Where Temple's bound loses for ¹Ag, ³B₂u and ¹B₂u in Li₂⁴⁺ beside two charges −1 (60° rhombus, R = 0.8 bohr)

Two electrons move in the continuum around fixed point charges: X(1), Li(1), X(2) and Li(2) go round a rhombus of side R, whose angle at X(1) is 60°, where R = 0.8. In atomic units Ĥ = h₁ + h₂ + 1/r₁₂, with h = −∇²/2 + 1/r_X(1) − 3/r_Li(1) + 1/r_X(2) − 3/r_Li(2). Energies omit the Coulomb energy among the centres, −4·3/0.8 + 9/0.8 + 1/1.386 ≈ −3.028. The point group is D2h, with X(1) at (0.69, 0, 0), Li(1) at (0, 0.40, 0), X(2) at (−0.69, 0, 0) and Li(2) at (0, −0.40, 0). In each of the sectors ¹Ag (totally symmetric), ³B₂u (transforming like y) and ¹B₂u, the levels are E₀ ≤ E₁ ≤ …, with each multiplet counted once. How is a trial function's residual spread over kinetic energy, and what does weighting it gain?

Bounds are rounded outwards (lower ones and ρ down, upper ones up), and gaps and percentages come from the printed numbers. Gaps, w and w·m are rounded up, and shares of ‖r‖² down.

Certified lower bounds on the levels of h include −6.530 (1ag), −3.994 (1b₂u), −1.711 (2ag), −1.228 (2b₂u) and −0.624 (3b₂u). Their sums bound the levels of Ĥ, as the repulsion is positive. Bazley's projection, 1/r₁₂ ≥ (Q r₁₂ Q)⁻¹ with Q spanned by the pairs of 37 orbitals, restores part of it:

sector | some low configurations without repulsion | Bazley's E₀ ≥ | Bazley's E₁ ≥
¹Ag | (1ag)² −13.060, 1ag 2ag −8.241, (1b₂u)² −7.988 | −11.530 | −7.613
³B₂u | 1ag 1b₂u −10.524, 1ag 2b₂u −7.758, 1ag 3b₂u −7.154 | −9.524 | −7.300
¹B₂u | 1ag 1b₂u −10.524, 1ag 2b₂u −7.758, 1ag 3b₂u −7.154 | −8.889 | −7.267

For a normalized ψ of K symmetrized correlated Gaussians, λ = ⟨Ĥ⟩ is an upper bound and r = (Ĥ − λ)ψ is the residual. If λ < ρ ≤ E₁, then (Ĥ − E₀)(Ĥ − ρ) ≥ 0, which gives Temple's E₀ ≥ λ − ‖r‖²/(ρ − λ). Even with half its kinetic energy, h is certified to stay above −11.5. So with T the electrons' kinetic energy and any s > 0, Ĥ + c ≥ (T + s)/2 for c = 23 + s/2. Dividing the product by Ĥ + c discounts the residual's short wavelengths, and gives the weighted bound E₀ ≥ λ − μ(ρ + c)/(ρ − λ) for a certified μ ≥ 2⟨r|(T + s)⁻¹|r⟩. Both norms are rounded up far enough to cover the rounding of λ.

Both norms come from m(t) = ⟨r|exp(−tT)|r⟩, in which kinetic energies above about 1/t are damped: ‖r‖² = m(0), and μ must be at least 2∫exp(−st)m(t)dt over t > 0. That integrand is convex, so trapezoids overestimate it, and any μ ≥ Σ w·m will do. The weight w is exp(−st) times the lengths of the intervals beside t, with 2/s for the unbounded one. Each sector's first table has m for several bases, and that sum for the largest, all rounded up. Its second compares some smaller bases' gaps with their error, estimated by the height δ of their λ above the best one.

¹Ag has ρ = −7.613, s = 5 and c = 25.5:

t | m, K = 16 | m, K = 64 | m, K = 256 | w | w·m
0 | 10.3 | 2.22 | 0.397 | 1.00×10⁻⁶ | 3.97×10⁻⁷
1×10⁻⁶ | not computed | not computed | 0.0193 | 5.00×10⁻⁶ | 9.65×10⁻⁸
5×10⁻⁶ | not computed | not computed | 0.00625 | 1.90×10⁻⁵ | 1.19×10⁻⁷
2×10⁻⁵ | not computed | 0.154 | 0.00210 | 9.50×10⁻⁵ | 2.00×10⁻⁷
0.0001 | 2.50 | 0.0558 | 0.000619 | 0.000480 | 2.98×10⁻⁷
0.0005 | 1.12 | 0.0172 | 0.000215 | 0.00190 | 4.09×10⁻⁷
0.002 | 0.464 | 0.00616 | 8.95×10⁻⁵ | 0.00941 | 8.43×10⁻⁷
0.01 | 0.125 | 0.00178 | 2.28×10⁻⁵ | 0.0457 | 1.05×10⁻⁶
0.05 | 0.0185 | 0.000249 | 2.62×10⁻⁶ | 0.148 | 3.88×10⁻⁷
0.2 | 0.00234 | 2.84×10⁻⁵ | 2.18×10⁻⁷ | 0.203 | 4.43×10⁻⁸

The sum is at most 3.85×10⁻⁶. With μ = 3.85×10⁻⁶ and λ = −11.4258131 the gap is 3.85×10⁻⁶·17.887/3.8128131 ≤ 0.0000181, against Temple's 0.397/3.8128131 ≤ 0.105. So E₀ ∈ [−11.4258312, −11.4258131].

K | λ | δ | ‖r‖² | μ | Temple gap/δ | weighted gap/δ
4 | −11.311 | 0.115 | 33.4 | 0.244 | 79 | 10
8 | −11.397 | 0.0288 | 22.3 | 0.0683 | 205 | 11
16 | −11.4187 | 0.00711 | 10.3 | 0.0177 | 381 | 12
32 | −11.4248 | 0.00101 | 4.43 | 0.00241 | 1151 | 11
64 | −11.42571 | 0.000103 | 2.22 | 0.000302 | 5653 | 14

³B₂u has ρ = −7.3, s = 5 and c = 25.5:

t | m, K = 16 | m, K = 64 | m, K = 256 | w | w·m
0 | 10.3 | 1.96 | 0.396 | 1.00×10⁻⁶ | 3.96×10⁻⁷
1×10⁻⁶ | not computed | not computed | 0.0179 | 5.00×10⁻⁶ | 8.95×10⁻⁸
5×10⁻⁶ | not computed | 0.340 | 0.00561 | 1.90×10⁻⁵ | 1.07×10⁻⁷
2×10⁻⁵ | not computed | 0.159 | 0.00226 | 9.50×10⁻⁵ | 2.15×10⁻⁷
0.0001 | 1.96 | 0.0474 | 0.000812 | 0.000480 | 3.90×10⁻⁷
0.0005 | 0.604 | 0.0129 | 0.000305 | 0.00190 | 5.80×10⁻⁷
0.002 | 0.261 | 0.00492 | 0.000125 | 0.00941 | 1.18×10⁻⁶
0.01 | 0.0877 | 0.00150 | 2.98×10⁻⁵ | 0.0457 | 1.37×10⁻⁶
0.05 | 0.0125 | 0.000210 | 3.50×10⁻⁶ | 0.148 | 5.18×10⁻⁷
0.2 | 0.00130 | 1.77×10⁻⁵ | 2.62×10⁻⁷ | 0.203 | 5.32×10⁻⁸

The sum is at most 4.90×10⁻⁶. With μ = 4.90×10⁻⁶ and λ = −9.5011999 the gap is 4.90×10⁻⁶·18.2/2.2011999 ≤ 0.0000406, against Temple's 0.396/2.2011999 ≤ 0.180. So E₀ ∈ [−9.5012405, −9.5011999].

K | λ | δ | ‖r‖² | μ | Temple gap/δ | weighted gap/δ
1 | −8.451 | 1.05 | 58.2 | 1.72 | 48 | 26
2 | −9.183 | 0.318 | 50.3 | 0.585 | 84 | 18
4 | −9.377 | 0.124 | 33.3 | 0.231 | 129 | 16
8 | −9.469 | 0.0322 | 24.4 | 0.0684 | 349 | 18
16 | −9.4960 | 0.00520 | 10.3 | 0.0118 | 902 | 19

¹B₂u has ρ = −7.267, s = 5 and c = 25.5:

t | m, K = 16 | m, K = 64 | m, K = 256 | w | w·m
0 | 10.9 | 2.26 | 0.412 | 1.00×10⁻⁶ | 4.12×10⁻⁷
1×10⁻⁶ | not computed | not computed | 0.0315 | 5.00×10⁻⁶ | 1.58×10⁻⁷
5×10⁻⁶ | not computed | not computed | 0.0106 | 1.90×10⁻⁵ | 2.02×10⁻⁷
2×10⁻⁵ | not computed | 0.247 | 0.00451 | 9.50×10⁻⁵ | 4.29×10⁻⁷
0.0001 | 3.19 | 0.0887 | 0.00175 | 0.000480 | 8.40×10⁻⁷
0.0005 | 1.21 | 0.0301 | 0.000630 | 0.00190 | 1.20×10⁻⁶
0.002 | 0.523 | 0.00988 | 0.000240 | 0.00941 | 2.26×10⁻⁶
0.01 | 0.160 | 0.00291 | 6.36×10⁻⁵ | 0.0457 | 2.91×10⁻⁶
0.05 | 0.0242 | 0.000487 | 9.50×10⁻⁶ | 0.148 | 1.41×10⁻⁶
0.2 | 0.00279 | 4.68×10⁻⁵ | 9.53×10⁻⁷ | 0.203 | 1.94×10⁻⁷

The sum is at most 1.01×10⁻⁵. With μ = 1.01×10⁻⁵ and λ = −8.740123 the gap is 1.01×10⁻⁵·18.233/1.473123 ≤ 0.000126, against Temple's 0.412/1.473123 ≤ 0.280. So E₀ ∈ [−8.740249, −8.740123].

K | λ | δ | ‖r‖² | μ | Temple gap/δ | weighted gap/δ
2 | −8.344 | 0.396 | 44.5 | 0.661 | 104 | 28
4 | −8.586 | 0.154 | 31.1 | 0.269 | 153 | 24
8 | −8.687 | 0.0531 | 19.7 | 0.108 | 261 | 26
16 | −8.730 | 0.0101 | 10.9 | 0.0214 | 738 | 26
32 | −8.7385 | 0.00162 | 5.30 | 0.00392 | 2223 | 30

At most 2.72 m(t) of ‖r‖² can lie at kinetic energies T < 1/t, so the rest lies higher. That share is shown for the largest basis, using a lower bound on its ‖r‖². The table also gives the factors by which the error and the two norms fall as K grows, and the enclosure's width relative to the ionization energy (the ion's ground energy, from a separate trial function, less this level's upper bound: −6.528 + 11.425 = 4.897 for ¹Ag, −6.528 + 9.501 = 2.973 for ³B₂u, −6.528 + 8.740 = 2.212 for ¹B₂u).

sector | share of ‖r‖² | K | δ falls by | μ by | ‖r‖² by | width | seconds for the largest basis
¹Ag | 1 − 2.72·0.0193/0.395 ≥ 86% at T > 1000000 | 16 → 64 | 69 | 59 | 4.6 | 0.00037% | 110
³B₂u | 1 − 2.72·0.0179/0.394 ≥ 87% at T > 1000000 | 4 → 16 | 24 | 20 | 3.2 | 0.0014% | 110
¹B₂u | 1 − 2.72·0.0315/0.410 ≥ 79% at T > 1000000 | 8 → 32 | 33 | 28 | 3.7 | 0.0057% | 110